From density inequalities to an energy bound: Th³⁹⁺

Th³⁹⁺ (antimony-like thorium) has 51 electrons and a fixed nucleus, with H = Σᵢ(−½∇ᵢ² − 90/rᵢ) + W (continuum, nonrelativistic, atomic units), where W sums 1/rᵢⱼ over 1275 pairs. A state with density ρ has kinetic energy T ≥ K∫ρ^(5/3) with K = 2.235 (Lieb–Thirring, with Frank, Hundertmark, Jex and Nam's constant), and ⟨W⟩ ≥ D(ρ) − C∫ρ^(4/3) with C = 1.68 (Lieb–Oxford), where D is the Hartree energy. Use them to bound Th³⁹⁺'s lowest energy E.

Bounds are rounded outwards (lower ones down, upper ones up). Gaps and percentages come from the printed numbers.

The Hartree–Fock determinant [Kr] 4d¹⁰ 4f⁵ ⁶H° gives E ≤ −23494. It has T = 23494 against K∫ρ^(5/3) = 17403, and a repulsion 356 below its Hartree energy against the allowance C∫ρ^(4/3) = 775 (ρ spherically averaged). So Lieb–Thirring gives away 6091, or 26% of T, and Lieb–Oxford 419.

Without W, Lieb–Thirring gives E ≥ −1.471 × 90² × 51^(1/3) ≥ −44187, where the exact shells give −90²(2/2 + 8/8 + 18/18 + 23/32) ≥ −30122. To keep W, use D(ρ) ≥ ∫Vρ − D(σ), which drops D(ρ − σ) ≥ 0. Here σ is a sum of Gaussians of charges q and radii a, with the potential V = Σq erf(r/a)/r. Then E ≥ 51μ − D(σ) + ∫min[Kρ^(5/3) − Cρ^(4/3) − (90/r − V + μ)ρ], minimized over ρ at each point. With (q, a) = (0.71, 0.0048), (4.3, 0.023), (13.9, 0.071), (31.7, 0.19) and μ = −81, E ≥ −35914. That is still 5792 below the bare shells.

Instead, apply Lieb–Thirring only to a share ε of T, just to tame the concave term, and keep the rest exact. As f(ρ) = εKρ^(5/3) − Cρ^(4/3) ≥ −C²ρ/(4εK), that costs about εT + 51C²/(4εK) = 23494ε + 16.1/ε, which suggests ε ≈ 0.026. The full bound is best at ε = 0.026, which leaves 51 electrons in h = −0.487∇² − 90/r + V − C²/(0.104K), a shift of about 12.1. Then (q, a) = (1.2, 0.0095), (4.9, 0.037), (15.6, 0.1), (29.4, 0.28) gives D(σ) ≤ 6172.92 (the unrounded sum of self-energies near 60.5, 259, 971, 1232 and cross terms near 174, 210, 142, 809, 576, 1741) and, per electron, the lower bounds 1s² −3657.71, 2s² −682.15, 2p⁶ −660.72, 3s² −218.54, 3p⁶ −208.38, 3d¹⁰ −189.48, 4s² −98.05, 4p⁶ −93.46, 4d¹⁰ −85.08, 4f⁵ −74.14, so E ≥ −18204.56 − 6172.92 ≥ −24378.

A better line under f is a tangent to its convex envelope g, taken at the local value of σ: f(ρ) ≥ g(σ) + g′(σ)(ρ − σ). For ε = 0.036, g = f above ρ = (C/(2εK))³ = 1138, where the determinant has about 13 electrons. Now h = −0.482∇² − 90/r + V + g′(σ), with (q, a) = (0.14, 0.0048), (1.2, 0.011), (5, 0.039), (15.4, 0.1), (29.5, 0.28). The tables give its terms at a few radii (adding V's parts as rounded), and then its filled levels beside the unscreened ones.

r | σ | V | g′(σ)
0.01 | 91000 | 14 + 96 + 142 + 173 + 119 = 544 | 171
0.02 | 20500 | 7 + 59 + 133 + 171 + 119 = 489 | 39.1
0.05 | 5310 | 3 + 24 + 93 + 160 + 118 = 398 | 1.74
0.1 | 1250 | 1 + 12 + 50 + 130 + 114 = 307 | −8.57
0.2 | 196 | 0.7 + 6.0 + 25.0 + 76.6 + 101.4 = 209.7 | −8.77
0.5 | 9.95 | 0.3 + 2.4 + 10.0 + 30.8 + 58.3 = 101.8 | −8.77
1 | under 0.001 | 0.1 + 1.2 + 5.0 + 15.4 + 29.5 = 51.2 | −8.77

subshell | electrons | −90²/(1.928n²) | determinant's orbital energy | level ≥
1s | 2 | −4201 | −3607 | −3558.84
2s | 2 | −1050 | −675 | −670.35
2p | 6 | −1050 | −654 | −651.88
3s | 2 | −467 | −212 | −214.30
3p | 6 | −467 | −202 | −205.12
3d | 10 | −467 | −183 | −187.59
4s | 2 | −263 | −89.6 | −94.55
4p | 6 | −263 | −84.8 | −90.25
4d | 10 | −263 | −75.9 | −82.19
4f | 5 | −263 | −65.3 | −71.42

With D(σ) ≤ 6211.73 (the unrounded sum of self-energies near 1.63, 52.2, 256, 946, 1240 and cross terms near 15.8, 20.1, 24.3, 16.6, 167, 207, 143, 809, 589, 1724) and ∫[σg′(σ) − g(σ)] ≤ 210.25, E ≥ −17814.48 − 6211.73 − 210.25 ≥ −24237. Other shares, with σ refitted, give:

ε | constant shift: E ≥ | tangent: E ≥ | gain
0.009 | −25140 | −25137 | 3
0.02 | −24418 | −24363 | 55
0.07 | −25112 | −24376 | 736
0.1 | −25873 | −24565 | 1308

Evaluating each step in the determinant splits the gap (uncertified):

step | constant, ε = 0.026 | tangent, ε = 0.036
Lieb–Oxford | 419 | 419
Lieb–Thirring on εT | 158 | 219
replacing f by a line | 296 | 97
D(ρ − σ) | 1 | 1
the rest (orbital relaxation, mesh and rounding) | 10 | 7

The pointwise, constant and tangent bounds miss the determinant by 53%, 3.8% and 3.2% of its energy. In the last, Lieb–Oxford causes 56% of the gap. The bound −24237 closes 89% of the bare shells' gap. Onsager's smearing, which needs no share of T, gives the best bound, E ≥ −23831. The pointwise, constant and tangent bounds took 0.4, 0.7 and 5 seconds, but the constant one started from the σ of Onsager's bound, which took 3.